Two electrons and a fixed charge of −0.5 in a trap: finding a lower bound with a short, complete proof

Electrons 1 and 2 move around a fixed centre of charge −0.5. Their distances from it are a and b, and from each other u, and ∇ acts on the coordinates of both. A harmonic trap of frequency 2 pulls both towards the centre. E is the ground-state energy. In atomic units
  H = −∇²/2 + V, with V = 1/(2a) + 1/(2b) + 1/u + 2a² + 2b².
A large variational calculation gives a computed E, which guides the searches but is not used in the proofs. The task is to prove a lower bound without a basis set, and to find an upper bound.

Use Hylleraas's coordinates s = a + b, t = a − b and u. Let p = ab, and let c = (a² + b² − u²)/(2ab) be the cosine of the angle at the centre. So V = 1/u + s/(2p) + s² + t², and the configurations are |t| ≤ u ≤ s. The lowest state is unique and has no nodes, so it is a function of s, t and u that is even in t. With Δ = ∇²,
  |∇s|² = 2, |∇t|² = 2, |∇u|² = 2, ∇s·∇t = 0, ∇s·∇u = s(1 − c)/u, ∇t·∇u = t(1 + c)/u, Δs = 2s/p, Δt = −2t/p, Δu = 4/u.

The local energy of φ = exp(−S) is
  W = Hφ/φ = V + ΔS/2 − |∇S|²/2.
For any state ψ of this form, integration by parts gives ⟨ψ|H − W|ψ⟩ = ∫|∇ψ − ψ∇φ/φ|²/2 ≥ 0, so E ≥ inf W (Barta's inequality). Here S must be finite inside the region. It may have cusps, but no kink across a surface, which would add a delta function to W. To be checked by hand, the proof must be short, so allow at most 65 terms in the numerator of W minus a constant, as one fraction in s, t and u. Limits are for ε → 0⁺. Proved bounds are rounded outwards.

A beam search adds simple terms to S one at a time, within that limit, with constants sized from the variational calculation. At each step it keeps up to three forms of S, judged by their gap to the computed E and the length of the numerator, and in all it tries about 200. The steps below retrace the start of the winning form, and show in hindsight that all but the last fall short of the final bound. Each new term is compared with others that are picked afterwards, from those that do clearly worse, or from the best few of those that are too long for the search.

Start with S = αs + β(a² + b²), for which
  W = 1/u + 6β + (2α + 1)s/(2p) + s² + t² − (α + βa + βb)² − (βa − βb)².
A search over simple configurations finds a few that bound inf W from above.
  At s = 1.5, t = 0.5, u = 1.5 (in line on opposite sides of the centre), W is W₁ = −α² − 3αβ − 5β²/2 + 3α + 6β + 14/3.
  At s = 2, t = 1, u = 2 (in line on opposite sides of the centre), W is W₂ = −α² − 4αβ − 5β² + 8α/3 + 6β + 41/6.
So inf W ≤ 2W₁/3 + W₂/3 = −α² − 10αβ/3 − 10β²/3 + 26α/9 + 6β + 97/18 = 2189/270 − (9α + 15β − 13)²/81 − (15β − 16)²/405. Whatever the coefficients, that is at most 8.11.

Some candidates for a term γf, with all the coefficients optimized (computed):
  f | terms in the numerator | best γ | inf W
  u²/(1 + s) | 41 | −0.16 | 8.16
  t² | 10 | no gain (meaning under about 1% of what is left to gain)
  ln(3 + s + u) | 36 | −1.4 | 8.37
  t²/(2 + s + u) | 81 | 0.14 | 8.05
The winning form has f = ln(3 + s + u), for which Δf = 4/(u(3 + s + u)) + 2s/(p(3 + s + u)) − 4/(3 + s + u)² − 2s(1 − c)/(u(3 + s + u)²), so that S = αs + β(a² + b²) + γ ln(3 + s + u).
The winning form has one more term, t²/u, which raises inf W to about 8.414 (computed). But no short proof is found beyond this step, so stop here.
This step's optimum has α ≈ 0.0169, β ≈ 0.999 and γ ≈ −1.37. To leave room to round the coefficients, aim for E ≥ 8.35. No short proof of that is found, so settle for E ≥ 8.3. The best bound proved along the way is E ≥ 8.35, with S = a² + b² − 4 ln(3 + s + u)/3, but its proof is not short enough to check by hand.

Round the coefficients to fractions one at a time, optimizing the rest again. Repeat with larger denominators, and keep the shortest proof found. With S = a² + b² − 4 ln(3 + s + u)/3,
  ∂S/∂s = a + b − 4/(3(3 + s + u)) = (−4 + 9s + 3s² + 3su)/(3(3 + s + u))
  ∂S/∂t = a − b
  ∂S/∂u = −4/(3(3 + s + u))
  ΔS = 12 − 16/(3u(3 + s + u)) − 8s/(3p(3 + s + u)) + 16/(3(3 + s + u)²) + 8s(1 − c)/(3u(3 + s + u)²)
Multiply W − 8.3 by D = 90u(3 + s + u)²(s² − t²), which is positive, one part at a time:
  D(V − 8.3) = 810s² + 1620su − 810t² + 540s³ − 5103s²u − 540st² + 1080su² + 6183t²u + 90s⁴ − 4122s³u − 90s²t² − 4032s²u² + 4302st²u + 180su³ + 4392t²u² + 63s⁴u − 1494s³u² + 747s²t²u − 747s²u³ + 1494st²u² − 810t⁴u + 747t²u³ + 540s⁵u + 540s⁴u² − 540st⁴u − 540t⁴u² + 90s⁶u + 180s⁵u² + 90s⁴u³ − 90s²t⁴u − 180st⁴u² − 90t⁴u³
  DΔS/2 = −720s² − 1440su + 720t² − 240s³ + 4380s²u − 240su² − 4860t²u + 3240s³u + 3240s²u² − 3240st²u − 3240t²u² + 540s⁴u + 1080s³u² − 540s²t²u + 540s²u³ − 1080st²u² − 540t²u³
  D|∇S|²/2 = 10u(s² − t²)(−4 + 9s + 3s² + 3su)² − 80s(u² − t²)(−4 + 9s + 3s² + 3su) + 90t²u(3 + s + u)²(s² − t²) − 240t²(3 + s + u)(s² − u²) + 160u(s² − t²)
    = 320s²u − 320st² + 320su² − 320t²u − 720s³u − 720s²u² + 720st²u + 720t²u² + 570s⁴u − 480s³u² + 240s²t²u − 240s²u³ + 480st²u² − 810t⁴u + 240t²u³ + 540s⁵u + 540s⁴u² − 540st⁴u − 540t⁴u² + 90s⁶u + 180s⁵u² + 90s⁴u³ − 90s²t⁴u − 180st⁴u² − 90t⁴u³
  N = D(W − 8.3) = 90s² + 180su − 90t² + 300s³ − 1043s²u − 220st² + 520su² + 1643t²u + 90s⁴ − 162s³u − 90s²t² − 72s²u² + 342st²u + 180su³ + 432t²u² + 33s⁴u + 66s³u² − 33s²t²u + 33s²u³ − 66st²u² − 33t²u³
W is lowest near s = 1.3, t = 0, u = 0.99, so try simple squares, including some that are small there, along with factors that can't be negative in any configuration, and choose among them by linear programming:
  N = 80s(3u − 2s)² + 80s(1 − u)²(s² − t²) + 130(1 − u)²(su − t²) + 18u(1 − s)²(s² − t²) + (11s² + 6su + 4t²)(4 − 3s)²/2 + 3s(20 + 7s)(u² − t²) + 34u³(s² − t²) + (32 + 40s + 15su + u²)(s − u)(s² − t²) + 47(s − u)²(su − t²) + 2s² + 2su + 8t² + 3s²u + 1369t²u + s⁴/2 + s²u² + 12st²u + 3su³ + 609t²u²
In the final forms, every term is a product of squares and of factors that are nonnegative in the allowed ranges, so W ≥ 8.3 everywhere, and E ≥ 8.3.

For an upper bound, try ψ = P exp(−S), with S = αs and P a polynomial. With the parameters optimized (computed), a constant polynomial gives 9.804. Add up to three more terms, one at a time, for as long as each closes at least 5% of the gap to the computed E and leaves the working short.
For the first of them, nine candidates are tried. The best, and a few of those that do clearly worse, would give:
  s²: 9.146
  u: 9.666
  u²: 9.594
  t²: 9.399
Keep s².
The other eight are tried for the next term, and are listed in the same way:
  su: 9.127
  t²u: 8.741
  st²: 8.692
Keep st².
The other seven are tried for the next term, and are listed in the same way:
  t²: 8.688
  su: 8.658
  s: 8.673
Keep su.

Take S = 11s/4 and P = 1 − 30s² + 23st² − 14su. By the variational principle E ≤ ⟨WP² + |∇P|²/2⟩/⟨P²⟩, where ⟨X⟩ is the mean of X with weight exp(−2S). Here
  W = V + ΔS/2 − |∇S|²/2 = 1/u − 121/16 + 13s/(4p) + s² + t²
  P² = 1 − 60s² − 28su + 46st² + 900s⁴ + 840s³u + 196s²u² − 1380s³t² − 644s²t²u + 529s²t⁴
  |∇P|²/2 = 840s³(1 − c)/u + 4s²(998 − 49c) + 1680su + 196u² − 322s²t²(3 + c)/u − 2760st² − 644t²u + 2116s²t² + 529t⁴
The volume element is proportional to u(s² − t²), with t from 0 to u, u from 0 to s and s from 0 to ∞. Every integral is then a sum of ∫sˡtᵐuⁿ exp(−ks) = (l + m + n + 2)!/((m + 1)(m + n + 2)kˡ⁺ᵐ⁺ⁿ⁺³).
With the exact means, ⟨P²⟩ ≈ 3945.9 and ⟨WP² + |∇P|²/2⟩ ≈ 34169, which proves E ≤ 8.660.

Together, 8.3 ≤ E ≤ 8.660, a window of 0.36.